Free energy of a spin-1/2 Heisenberg cluster on the cube

Quantum spins a, b, c, d, e, f, g, h of size 1/2 have H = ΣJ S·S′ = a·b + a·d + b·c + c·d + e·f + e·h + f·g + g·h − 2 (a·e + b·h + c·g + d·f). With ħ and Boltzmann's constant 1, bound F = −T ln Z at T = 2.

Bounds are rounded outwards (lower ones down, upper ones up), and the gaps between them come from the printed numbers.

There are 2⁸ = 256 states. With X = S(S + 1) = 3/4, the means mₙ of Hⁿ over them are m₁ = 0, m₂ = ΣJ²XX′/3 = (8×(3/4)² + 4×4×(3/4)²)/3 = 9/2 and, with no triangles, m₃ = −ΣJ³XX′/6 = −(8×(3/4)² − 4×8×(3/4)²)/6 = 9/4. Exact integer traces give the next ones as 459/8, 675/8, 2367/2, 49329/16.

Adding angular momenta, b·(a + c) ≥ −1, d·(a + c) ≥ −1, −2 a·e ≥ −1/2, −2 b·h ≥ −1/2, −2 c·g ≥ −1/2, −2 d·f ≥ −1/2, f·(e + g) ≥ −1 and h·(e + g) ≥ −1, so H ≥ −6. Likewise b·(a + c) ≤ 1/2, d·(a + c) ≤ 1/2, −2 a·e ≤ 3/2, −2 b·h ≤ 3/2, −2 c·g ≤ 3/2, −2 d·f ≤ 3/2, f·(e + g) ≤ 1/2 and h·(e + g) ≤ 1/2, so H ≤ 8.

Z/256 is the mean over the spectrum of φ(x) = exp(−(1/2)x), whose derivatives alternate in sign. A Gauss, Radau or Lobatto rule replaces the spectrum by a few weighted nodes with the same first K moments. It fixes none, one or both of those two ends as nodes, and the others are the roots of an orthogonal polynomial. By Hermite's remainder it overestimates Z if it has a node at −6, and otherwise underestimates it.
K = 2: Radau gives (1/9) φ(−6) + (8/9) φ(3/4) ≈ 2.2317 + 0.6109, so F ≥ −13.180.
   Radau gives (128/137) φ(−9/16) + (9/137) φ(8) ≈ 1.238 + 0.001, so F ≤ −11.518.
K = 3: Lobatto gives (111/1666) φ(−6) + 0.9009 φ(9/58) + (207/6370) φ(8) ≈ 1.338 + 0.834 + 0.001, so F ≥ −12.643.
   Gauss, from the roots of 2x² − x − 9, gives 0.5585 φ((1 − √73)/4) + 0.4415 φ((1 + √73)/4) ≈ 1.434 + 0.134, so F ≤ −11.989.
K = 4: Radau, from the roots of 46x² − 87x − 159, gives (16/673) φ(−6) + 0.6752 φ(−1.140) + 0.3010 φ(3.032) ≈ 0.478 + 1.194 + 0.066, so F ≥ −12.196.
   Radau, from the roots of 222x² + 145x − 855, gives 0.4337 φ(−2.316) + 0.5564 φ(1.663) + 0.009922 φ(8) ≈ 1.381 + 0.242 + 0.0002, so F ≤ −12.059.
K = 5: Lobatto, from the roots of 16712x² − 11658x − 60861, gives 0.01516 φ(−6) + 0.56569 φ(−1.5912) + 0.4136 φ(2.289) + 0.005555 φ(8) ≈ 0.3045 + 1.2534 + 0.1317 + 0.0001, so F ≥ −12.140.
   Gauss, from the roots of 128x³ − 162x² − 1551x + 441, gives 0.2370 φ(−3.061) + 0.6269 φ(0.2780) + 0.1361 φ(4.048) ≈ 1.095 + 0.546 + 0.018, so F ≤ −12.102.
K = 6: Radau, from the roots of x³ − 3.27746x² − 8.31219x + 10.3993, gives 0.00766965 φ(−6) + 0.37327 φ(−2.3006) + 0.5372 φ(0.9840) + 0.08189 φ(4.594) ≈ 0.1540 + 1.1792 + 0.3284 + 0.0082, so F ≥ −12.116.
   Radau, from the roots of x³ + 0.51235x² − 10.956x − 3.4023, gives 0.16463 φ(−3.4228) + 0.6060 φ(−0.3088) + 0.2268 φ(3.219) + 0.002542 φ(8) ≈ 0.9115 + 0.7072 + 0.0454 + 5×10⁻⁵, so F ≤ −12.108.

Twenty traces took 0.04 s. Gaps are relative to −T ln 256 − F, which is 1.02 at the last row's midpoint.
K | F ≥ | F ≤ | gap
6 | −12.1159 | −12.1088 | 0.70%
7 | −12.1131 | −12.1115 | 0.16%
8 | −12.11218 | −12.11193 | 0.025%
9 | −12.112074 | −12.112033 | 0.0040%
10 | −12.1120470 | −12.1120419 | 0.00050%
11 | −12.11204490 | −12.11204416 | 7.3×10⁻⁵%
For the lower bound at K = 6, the bond-by-bond floor −8 gives −12.1200, and the floor −5.30 from a certified diagonalization gives −12.1146.

The susceptibility has χT = tr M²e^(−H/T)/Z, with M = ΣSᶻ. The same rules bound that trace, on the spectrum weighted by M², and it is divided by the opposite bound on Z. The mean of M² over all states is ΣX/3 = 2, that of M²H is (2/9)ΣJXX′ = 0, and higher powers of H give 6, 3/2, 207/4, 165/4. With K = 12:
T | F ≥ | F ≤ | χT ≥ | χT ≤
8 | −44.637 | −44.636 | 1.977 | 1.978
4 | −22.719 | −22.718 | 1.916 | 1.917
2 | −12.113 | −12.112 | 1.714 | 1.715
1 | −7.385 | −7.384 | 1.214 | 1.215
1/2 | −5.76 | −5.73 | 0.52 | 0.56